Electron capture from He⁺ (n = 3) into Cl¹⁶⁺ (n = 17)

An electron in ℝ³ has H = −½Δ − 17/r_A − 2/r_B in atomic units, with A and B fixed R apart. In ξ = (r_A+r_B)/R and η = (r_B−r_A)/R, the level 19xσ of ClHe¹⁸⁺ has axial angular momentum m = 0, no node in ξ and 18 nodes in η, and 20yσ has one more in η (the names are those of the united atom). How close do their energies E come for 47 ≤ R ≤ 65?

Bounds are rounded outwards (lower ones down, upper ones up). Percentages and the tables' bounds on the gap come from the printed numbers.

A's n = 17 parabolic state with n₁ = 0, n₂ = 16 has E ≈ −1/2 − 2/R − 48/R² − 1248/R³, and B's n = 3 state with n₂ = 2 has E ≈ −2/9 − 17/R − 153/(2R²) − 306/R³. To order 1/R these uncertified curves meet at 15/(5/18) = 54.0, and with all their terms at 54.7. Their combinations have 16 + 2 = 18 or 19 nodes in η.

With E = −2p²/R², 2r_Ar_B(H−E) is the sum of X = −∂(ξ²−1)∂ + p²(ξ²−1) − 19Rξ on ξ > 1 and Y = −∂(1−η²)∂ + p²(1−η²) − 15Rη on |η| < 1. Both levels use X's lowest eigenvalue α, with Y's 19th or 20th β. Those never coincide, so 19xσ and 20yσ can't cross. As α + β grows with p and vanishes at a level, the level is above a trial energy exactly when α + β > 0 there. On Laguerre and Legendre series, X and Y are diagonal plus a sum of squares. Dropping the squares beyond a cut gives exact floors under α and β, and zeroing the coefficients beyond it gives ceilings.
At R = 53.4 and p = 28.6, 19xσ has α ≤ −977.6 and β ≤ 977.0, so α + β ≤ −0.6, and 20yσ has α ≥ −977.7 and β ≥ 978.8, so α + β ≥ 1.1. In Y, 818.0(1−η²) − 801.0η crests at η = −0.49 with the value 1014.1, 37.1 above 19xσ's β ≈ 977.0, so the electron has to tunnel from B to A.

At 53.4, cuts at N Laguerre and L Legendre terms give:
N | L | 19xσ | 20yσ | apart by at least | time
3 | 36 | [−0.991, −0.572] | [−0.853, −0.534] | overlap | 40 ms
4 | 39 | [−0.790, −0.573] | [−0.698, −0.553] | overlap | 40 ms
4 | 42 | [−0.5825, −0.5733] | [−0.5730, −0.5672] | 0.0003 | 40 ms
4 | 46 | [−0.57500, −0.57435] | [−0.57231, −0.57186] | 0.00204 | 50 ms
4 | 50 | [−0.57453, −0.57448] | [−0.57204, −0.57197] | 0.00244 | 50 ms
5 | 50 | [−0.57449, −0.57448] | [−0.57199, −0.57197] | 0.00249 | 40 ms

From 47 to 65 the two trade places. The last column has each one's probability (uncertified) of being on B's side of the crest in Y's potential.
R | 19xσ | 20yσ | gap ≤ | on B
47 | [−0.629, −0.628] | [−0.598, −0.597] | 0.032 | 0.90, 0.14
52 | [−0.5843, −0.5842] | [−0.5775, −0.5774] | 0.0069 | 0.89, 0.11
53 | [−0.5769, −0.5768] | [−0.5739, −0.5738] | 0.0031 | 0.68, 0.31
53.4 | [−0.574483, −0.574482] | [−0.571981, −0.571980] | 0.00251 | 0.39, 0.60
54 | [−0.5720, −0.5719] | [−0.5684, −0.5683] | 0.0037 | 0.08, 0.91
55 | [−0.5691, −0.5690] | [−0.5615, −0.5614] | 0.0077 | 0.01, 0.98
65 | [−0.551, −0.550] | [−0.505, −0.504] | 0.047 | <0.01, >0.99

A table says nothing between its rows, but the product RE falls as R grows, by the virial theorem. So on a stretch [x, y] the gap is at least (y × 20yσ's floor at y − x × 19xσ's ceiling at x)/y. For instance,
on [60.1, 65], (60.1×0.557 − 65×0.505)/65 ≥ 0.0100;
on [57.3, 60.1], (57.3×0.563 − 60.1×0.53)/60.1 ≥ 0.00677;
on [55.7, 57.3], (55.7×0.567 − 57.3×0.547)/57.3 ≥ 0.00416;
on [53.41, 53.55], (53.41×0.5744 − 53.55×0.5712)/53.55 ≥ 0.00169;
on [53.27, 53.41], (53.27×0.5751 − 53.41×0.572)/53.41 ≥ 0.00159;
on [53.11, 53.27], (53.11×0.5761 − 53.27×0.5727)/53.27 ≥ 0.00166;
on [47.5, 50.4], (47.5×0.623 − 50.4×0.584)/50.4 ≥ 0.00315;
on [47, 47.5], (47×0.628 − 47.5×0.596)/47.5 ≥ 0.0253.
17 stretches prove a gap of at least 0.00150, 31 stretches (1.9 s) prove 0.00230, and 61 stretches (3.8 s) prove 0.00246. So the least gap is in [0.00246, 0.00251], which fixes it to 2.0%; its top end is 1.1% of He⁺'s n = 3 binding energy.

The slopes of the two series differ by 15/R² + 57/R³ − 2826/R⁴ = 0.00529 at R = 53.4. With that, Landau–Zener theory (no bound) gives even odds of capture in one passage at the radial speed π(0.00251)²/(2 ln 2 × 0.00529) = 0.0027.